Two spin-½ fermions on a ring with a well

Two spin-½ fermions (ħ = m = 1) move in the continuum on a ring of circumference 4, with −2 ≤ x ≤ 2, in the potential v(x) = −χ[−0.25, 0.25], where χ is 1 on its interval and 0 elsewhere. They have the softened dipolar repulsion w(r) = 2/(r² + 1)^(3/2) along the chord r = (4/π)|sin(πΔx/4)|. E is the lowest singlet without flux. What does a flux Φ of half a quantum do?

Bounds, including those on w and one-particle levels, are rounded outwards (lower ones down, upper ones up). Tabulated gaps come from the printed numbers.

The lowest one-particle levels are:
Φ | orbital | free wavenumber | energy to first order in v | certified at least
0 | 1 | 0 | 0 − 0.125 | −0.163
0 | 2, 3 | ±(1/2)π | 1.234 − 0.125 ± 0.113 | 1.007, 1.220
½ | 1, 2 | ±(1/4)π | 0.308 − 0.125 ± 0.122 | 0.028, 0.305
Dropping w gives E ≥ −2 × 0.163 = −0.326, and w ≥ w(4/π) ≥ 0.471 raises that to 0.145.

A preliminary trial state gives E ≤ 0.63. Bazley's inequality w ≥ P[P(w + c)⁻¹P]⁻¹P − c holds for any projection P and shift c > 0. If P keeps the orbital products with energy under the cutoff 0.63 + c, all others stay at or above 0.63, and a finite matrix gives the bound. For the orbitals (1,1) alone, ⟨w⟩ ≈ 1.051 would become 1/0.8559 − 0.3 ≈ 0.868 at c = 0.3. The cutoff 0.93 keeps (1,1) and (1,2), where 1/(w + 0.3) ≈ [[0.856, −0.097], [−0.097, 0.686]]. From unrounded entries and orbital energies, H becomes [[0.5622, 0.1681], [0.1681, 2.0258]], which gives 0.543. The final trial state's main configurations in the first eight orbitals have these uncertified weights.
orbitals | energy | in that matrix's lowest state | in the final trial state
(1,1) | −2 × 0.163 = −0.326 | 0.9873 | 0.9565
(2,2) | 2 × 1.007 = 2.014 | left out | 0.0186
(1,2) | −0.163 + 1.007 = 0.844 | 0.0127 | 0.0128
(3,3) | 2 × 1.220 = 2.440 | left out | 0.0120
all others | – | under 0.0005 | 0.0001

Rayleigh–Ritz gives upper bounds, and gaps are relative to w's effect, 0.947.
c | cutoff | states | lower | upper | gap | time
0.3 | 0.93 | 2 | 0.54 | 0.71 | 18% | 30 ms
3 | 3.63 | 6 | 0.6201 | 0.6222 | 0.22% | 30 ms
10 | 10.63 | 15 | 0.621232 | 0.621304 | 0.0076% | 30 ms
30 | 30.63 | 43 | 0.621252 | 0.621275 | 0.0024% | 40 ms
At the fixed cutoff 10.63, c = 0.5 gives 0.620933, c = 5 gives 0.621191, c = 10 gives 0.621232 and c = 11 gives only the omitted states' 10.63 − 11 = −0.37. Altogether 0.621252 ≤ E ≤ 0.621275. Even without w, the enclosures of the orbital energies would leave a gap of 2.5×10⁻⁵.

The same method encloses the other states.
state | bound without w | main orbitals and weight | lower | upper | minus E
lowest triplet at Φ = 0 | 0.844 | (1,2), over 99% | 1.484492 | 1.484517 | [0.863217, 0.863265]
lowest singlet at Φ = ½ | 0.056 | (1,1), 88% | 1.197749 | 1.197781 | [0.576474, 0.576529]
lowest triplet at Φ = ½ | 0.333 | (1,2), over 99% | 0.983858 | 0.983878 | [0.362583, 0.362626]
The flux raises the ground state by between 0.362583 and 0.362626. The ground state is a singlet at Φ = 0 and a triplet at Φ = ½.

Other repulsions give:
w | ground state at Φ = 0 | at Φ = ½ | shift
0.2/(r² + 1)^(3/2) | singlet [−0.22137, −0.22133] | singlet [0.18272, 0.18277] | [0.40405, 0.40414]
0.5/(r² + 1)^(3/2) | singlet [−0.06959, −0.06956] | singlet [0.36658, 0.36663] | [0.43614, 0.43622]
1/(r² + 1)^(3/2) | singlet [0.17270, 0.17274] | singlet [0.66060, 0.66064] | [0.48786, 0.48794]
3/(r² + 1)^(3/2) | singlet [1.03012, 1.03015] | triplet [1.30077, 1.30080] | [0.27062, 0.27068]